Random isotopes in a harmonic Kekulé honeycomb lattice: the zero-point energy

Atoms of mass 1 on the infinite Kekulé honeycomb lattice (disjoint hexagons, joined by link bonds) have one displacement x each. A site has 2 hexagon bonds and 1 link bond. A bond costs ½K(x_i − x_j)², with K = 10 (hexagon) and 1 (link). Independently, with probability 1/3, each atom has its mass multiplied by 1/9.
Bound the quantum ground-state energy per atom, e, with ħ = 1.

Bounds and ranges, including those in percent, are rounded outwards (lower ends down, upper ends up). Gaps and other percentages come from the printed bounds.

Let ξ = 1 or 9 be the factor on an atom's inverse mass, so that ξ_k = ⟨ξᵏ⟩ = 11/3, 83/3, 731/3, 6563/3. With D the force-constant matrix in mass-weighted coordinates, e = ½ tr √D per atom. This is 2.0926 to 2.0928 if every ξ = 1, and 6.2780 to 6.2783 if every ξ = 9. It is jointly concave in the ξ's and, as a trace norm, jointly convex in their square roots. By Jensen's inequality, the uniform crystal with ξ = 11/3 gives e ≤ 4.008, and that with ξ = 25/9 = ⟨√ξ⟩² gives e ≥ 3.487. The latter is also the energy of two pure domains, up to rounding.

At most μ₀ = 1 mode per atom can have ω > 0. The moments μ_k = tr Dᵏ per atom are sums over closed walks on the atoms. Staying has the weight 21/m, and stepping along a bond −K/m. Using one atom j times brings a factor ξ_j:
μ₁ = 21ξ₁ = 77
μ₂ = 441ξ₂ + 201ξ₁² = 44710/3
μ₃ = 9261ξ₃ + 12663ξ₁ξ₂ = 3541188
μ₄ = 194481ξ₄ + 354564ξ₁ξ₃ + 197283ξ₂² + 40800ξ₁²ξ₂ = 8175852920/9

Now 2e sums ω over the modes, and μ_k sums ω²ᵏ. By Hölder's inequality, e ≤ ½√(μ₀μ₁) ≤ 4.388 and e ≥ ½√(μ₁³/μ₂) ≥ 2.767. Polynomials that are nonnegative for ω ≥ 0 and have no odd power beyond ω, summed over the modes, do better:
(ω − 5)²(ω − 16)²(ω² + 42ω + 521) = ω⁶ − 642ω⁴ + 178401ω² − 1481760ω + 3334400 ≥ 0, so 2963520e ≤ 3334400μ₀ + 178401μ₁ − 642μ₂ + μ₃, or e ≤ 3.727.
ω(ω − 9)²(ω − 16)²(769ω³ + 38450ω² + 681361ω + 4500000) = 769ω⁸ − 539042ω⁶ + 136188577ω⁴ − 18271298304ω² + 93312000000ω ≥ 0, so 186624000000e ≥ 18271298304μ₁ − 136188577μ₂ + 539042μ₃ − 769μ₄, or e ≥ 3.148.

Such polynomials with n double roots need the moments up to μ_2n, and the best roots are Gauss nodes. The moments are exact, from an expansion in the fluctuations of ξ with the listed number of terms.
n | μ_2n/μ_(2n−1) | terms | e ≥ | e ≤ | gap/upper bound | seconds from n − 1 to n
2 | 257 | 120 | 3.151 | 3.724 | 15% | 0.004
3 | 280 | 548 | 3.374 | 3.635 | 7.2% | 0.006
4 | 296 | 2308 | 3.432 | 3.601 | 4.7% | 0.01
5 | 307 | 9340 | 3.465 | 3.581 | 3.2% | 0.03
6 | 314 | 36812 | 3.481 | 3.565 | 2.4% | 0.1
8 | 323 | 546132 | 3.503 | 3.554 | 1.4% | 2
9 | 327 | 2079264 | 3.508 | 3.549 | 1.2% | 10
In all, 3.508 ≤ e ≤ 3.549.

The random mixture lies 0.5% to 1.8% above two pure domains, so zero-point motion strictly favours demixing. At other probabilities, with n = 8 or the domains for the lower bound:
probability | μ₁ | μ₂ | e ≥ | e ≤ | excess over domains
0.1 | 37.8 | 4620.24 | 2.5111 (domains) | 2.5410 | at most 1.2%
0.25 | 63 | 11070 | 3.146 | 3.195 | 0.2% to 1.8%
0.5 | 105 | 23106 | 4.210 | 4.258 | 0.5% to 1.8%
0.75 | 147 | 36750 | 5.254 | 5.289 | 0.4% to 1.1%
0.9 | 172.2 | 45708.24 | 5.8698 | 5.8895 | 0.1% to 0.6%